SnH₃ torsion in methylstannane: the A–E splitting

The SnH₃ group of methylstannane (SMILES [CH3][SnH3]) turns about its Sn–C bond. In cm⁻¹, on 2π-periodic functions,

H = −7.35 d²/dφ² + V, V = 223(1 − cos 3φ)/2.

V was fitted to MP2/def2-TZVPP energies along a relaxed scan, and F = 7.35 comes from the reduced moment of inertia; the rounded numbers define H.

H mixes the waves exp(imφ) only within a class of m modulo 3. Let E_A and E_E be the lowest levels for m ≡ 0 and m ≡ 1, and bound δ = E_E − E_A. All claims are about this model, not about experiment.

Bounds, including derived ones, are rounded outwards (lower ones down, upper ones up). Widths, ratios and the difference of two Ritz values come from the printed numbers.

With c = cos 3φ, V = 111.5 − 111.5c ≥ 0. The positive function exp(bc) has local energy Hψ/ψ = V + 66.15(bc − b²(1 − c²)). At b = 0.8 that is 69.164 − 58.58c + 42.336c², least at c = 0.692, so by Barta's inequality both levels are at least 48.89.

In plane waves the diagonal is 7.35m² + 111.5, and m is coupled to m ± 3 by −55.75. For E_E keep the 3 waves m = −2, 1, 4, whose diagonal entries are 140.9, 118.85, 229.1. The lowest eigenvector of this block is about (0.553, 0.790, 0.263), and gives E_E ≤ 61.29.

Since V ≥ 0 and E_E ≤ 61.3, on the omitted waves H − E_E is at least the diagonal matrix 7.35m² − 61.3, which is 122.45 at m = −5 and 298.85 at m = 7, and larger beyond. Eliminating them (a Schur complement) therefore takes at most Σₘ H_am H_mb/(7.35m² − 61.3) from the block, as a matrix in a and b. The corners lose 55.75²/122.45 = 25.382 at m = −2 and 55.75²/298.85 = 10.400 at m = 4. With 51.61 subtracted from its diagonal, the lowered block has the positive pivots 63.91, 18.61, 0.047. So E_E ≥ 51.61.

Keeping more waves of least |m| in each class gives:

waves | E_A | E_E | δ | width/final δ | time
1 | ≤ 111.5 | ≤ 118.9 | no bound | – | 1 ms
3 | [54.14, 59.08] | [51.61, 61.29] | [−8, 8] | 36 | 8 ms
5 | [55.921, 55.980] | [56.33, 56.50] | [0.35, 0.58] | 0.52 | 20 ms
7 | [55.93118, 55.93143] | [56.37120, 56.37207] | [0.4397, 0.4409] | 0.0027 | 30 ms
9 | [55.9312108, 55.9312113] | [56.3713051, 56.3713070] | [0.4400938, 0.4400962] | 5.5×10⁻⁶ | 40 ms

With 1 wave the omitted floor, 66.15 at |m| = 3, is not above the rounded upper bound 111.5, so E_A has no Schur bound. Barta's bound misses E_A by 7.0, or 16 times δ, and the Schur bound overtakes it with 3 waves. The two levels' brackets separate with 5 waves. The difference of two Ritz values is no bound: with 3 waves it is 2.2. For methylstannane the splitting is 13.193 to 13.194 GHz, 0.0599 of the free rotor's value 7.35 cm⁻¹.

Changing one thing at a time:

change | waves | E_A | δ | lower end/0.4400938
SnD₃ (F = 6.28) | 9 | [52.160, 52.161] | [0.2354, 0.2355] | 0.535
SnT₃ (F = 5.93) | 9 | [50.830, 50.831] | [0.1850, 0.1851] | 0.420
coefficient 223 lowered to 190 | 9 | [51.058, 51.059] | [0.6746, 0.6747] | 1.53
coefficient 223 raised to 260 | 9 | [60.919, 60.920] | [0.2788, 0.2789] | 0.634

Here H is Mathieu's operator with q = 223/66.15 ≈ 3.37113. The deep-well formula 396.9·√(2/π)·q^(3/4)·exp(−4√q) gives 0.5092, which is 1.16 times the certified 0.4400938.

Gaps and ratios use the printed bounds unless stated. Intermediate decimals and uncertified values are each rounded from full precision. The final splitting is the row with 9 waves.